Pair binding on a seven-site cluster with 14 bonds in the repulsive Hubbard model, over a range of U

The seven sites have one orbital each, and the 14 bonds are 1–2–…–7, 1–3, 1–4, 1–5, 1–6, 1–7, 2–7, 3–6 and 4–7. The Hamiltonian is H = −t Σ hᵢⱼ + U Σ nᵢ↑nᵢ↓, where hᵢⱼ = Σσ (c†ᵢσ cⱼσ + h.c.) hops along a bond. Here t = 1, so energies are in units of t.

E(N) is the lowest energy of this finite model with N electrons, and Δ = E(8) + E(6) − 2E(7) is negative when a pair binds. What is its sign throughout 1 ≤ U ≤ 3?

Lower bounds are rounded down, intervals where Δ's sign is proved are rounded inwards, and those that contain a change of sign outwards. Percentages come from the printed intervals.

The one-electron levels are −4.156, −0.732, 0 (twice), 0.631, 1.525 and 2.732, so seven free electrons leave an open shell, with three in the two orbitals at 0. Values on a grid prove nothing in between, but each E is a minimum of functions linear in U, and so is concave. It therefore lies above the chord through any two lower bounds, between their points, and below the straight line ⟨H(U)⟩ of any one trial state, whose slope is that state's number of doubly occupied sites. The lower bounds below come from verified Cholesky factorizations (the numbers of multiplets are 1225 for N = 6, 1225 for N = 7 and 1225 for N = 8; 8.5 s in all), and the lines from the lowest state at each point, rounded upwards.

U | E(6) ≥ | line above E(6) | E(7) ≥ | line above E(7) | E(8) ≥ | line above E(8)
1 | −8.8061 | −9.6747 + 0.8687U | −8.1225 | −9.6636 + 1.5413U | −7.4429 | −9.6493 + 2.2066U
1.2 | −8.6364 | −9.6311 + 0.829U | −7.8188 | −9.6132 + 1.4955U | −7.0067 | −9.5923 + 2.1548U
1.35 | −8.5142 | −9.5941 + 0.8U | −7.5971 | −9.5692 + 1.461U | −6.6865 | −9.5426 + 2.1158U
1.5 | −8.3963 | −9.5538 + 0.7718U | −7.3805 | −9.5198 + 1.4263U | −6.3720 | −9.4871 + 2.0768U
1.65 | −8.2826 | −9.5106 + 0.7443U | −7.1692 | −9.4649 + 1.3914U | −6.0634 | −9.4258 + 2.0379U
1.8 | −8.1730 | −9.4648 + 0.7178U | −6.9631 | −9.4044 + 1.3564U | −5.7606 | −9.359 + 1.9992U
2 | −8.0329 | −9.4005 + 0.6839U | −6.6965 | −9.315 + 1.3093U | −5.3660 | −9.2616 + 1.9479U
2.2 | −7.8994 | −9.333 + 0.6518U | −6.4394 | −9.2151 + 1.2618U | −4.9814 | −9.1556 + 1.8974U
2.3 | −7.8350 | −9.2984 + 0.6364U | −6.3145 | −9.1613 + 1.2378U | −4.7929 | −9.0996 + 1.8726U
2.5 | −7.7107 | −9.2278 + 0.6069U | −6.0717 | −9.0455 + 1.1896U | −4.4234 | −8.9824 + 1.8237U
2.74 | −7.5690 | −9.1413 + 0.5739U | −5.7932 | −8.8924 + 1.1312U | −3.9925 | −8.8339 + 1.767U
3 | −7.4242 | −9.0465 + 0.5409U | −5.5346 | −8.402 + 0.9559U | −3.5408 | −8.6657 + 1.7084U

The lines above E(7) from U = 2.74 and 3 meet at U ≈ 2.7975, at a height of −5.7279. The rival chord, under the mean of E(6) and E(8), is at −5.7148 there and clears both ends too, so Δ > 0 on that whole interval. Between U = 1.2 and 1, the chord under E(7) minus the line −9.6117 + 1.4919U above the mean of E(6) and E(8) goes from 0.00262 to −0.0027, which gives Δ < 0 from 1.2 down to 1.102. The points were chosen one at a time, each near the middle of a stretch that was still open, skipping any where Δ is numerically near 0 at both ends. Using every interval's chords and the lines from its two ends, they decide this much:

point added | proved | share of the range left open
1 and 3 | Δ < 0 on (1, 1.007); Δ > 0 on (2.859, 3) | 93%
2 | Δ < 0 on (1, 1.016) and (1.976, 2.017); Δ > 0 on (2.802, 3) | 87%
1.5 | Δ < 0 on (1, 1.034), (1.442, 1.562) and (1.948, 2.017); Δ > 0 on (2.802, 3) | 79%
2.5 | Δ < 0 on (1, 1.034), (1.442, 1.562) and (1.948, 2.041); Δ > 0 on (2.441, 2.717) and (2.758, 3) | 62%
1.2 | Δ < 0 on (1, 1.096), (1.102, 1.284), (1.405, 1.562) and (1.948, 2.041); Δ > 0 on (2.441, 2.717) and (2.758, 3) | 48%
2.2 | Δ < 0 on (1, 1.096), (1.102, 1.284), (1.405, 1.562), (1.948, 2.09) and (2.129, 2.215); Δ > 0 on (2.419, 2.717) and (2.758, 3) | 40%
1.8 | Δ < 0 on (1, 1.096), (1.102, 1.284), (1.405, 1.606), (1.694, 2.09) and (2.129, 2.215); Δ > 0 on (2.419, 2.717) and (2.758, 3) | 25%
2.3 | Δ < 0 on (1, 1.096), (1.102, 1.284), (1.405, 1.606), (1.694, 2.09) and (2.129, 2.23); Δ > 0 on (2.285, 2.717) and (2.758, 3) | 18%
1.35 | Δ < 0 on (1, 1.096), (1.102, 1.606), (1.694, 2.09) and (2.129, 2.23); Δ > 0 on (2.285, 2.717) and (2.758, 3) | 11%
1.65 | Δ < 0 on (1, 1.096), (1.102, 2.09) and (2.129, 2.23); Δ > 0 on (2.285, 2.717) and (2.758, 3) | 7.1%
2.74 | Δ < 0 on (1, 1.096), (1.102, 2.09) and (2.129, 2.23); Δ > 0 on (2.285, 3) | 5.0%

Δ changes sign somewhere in 2.230 ≤ U ≤ 2.285. Repulsion alone thus binds a pair here: at U = 1.65, two copies of the cluster gain at least 0.0073 (in units of t) by holding 6 and 8 electrons instead of 7 each.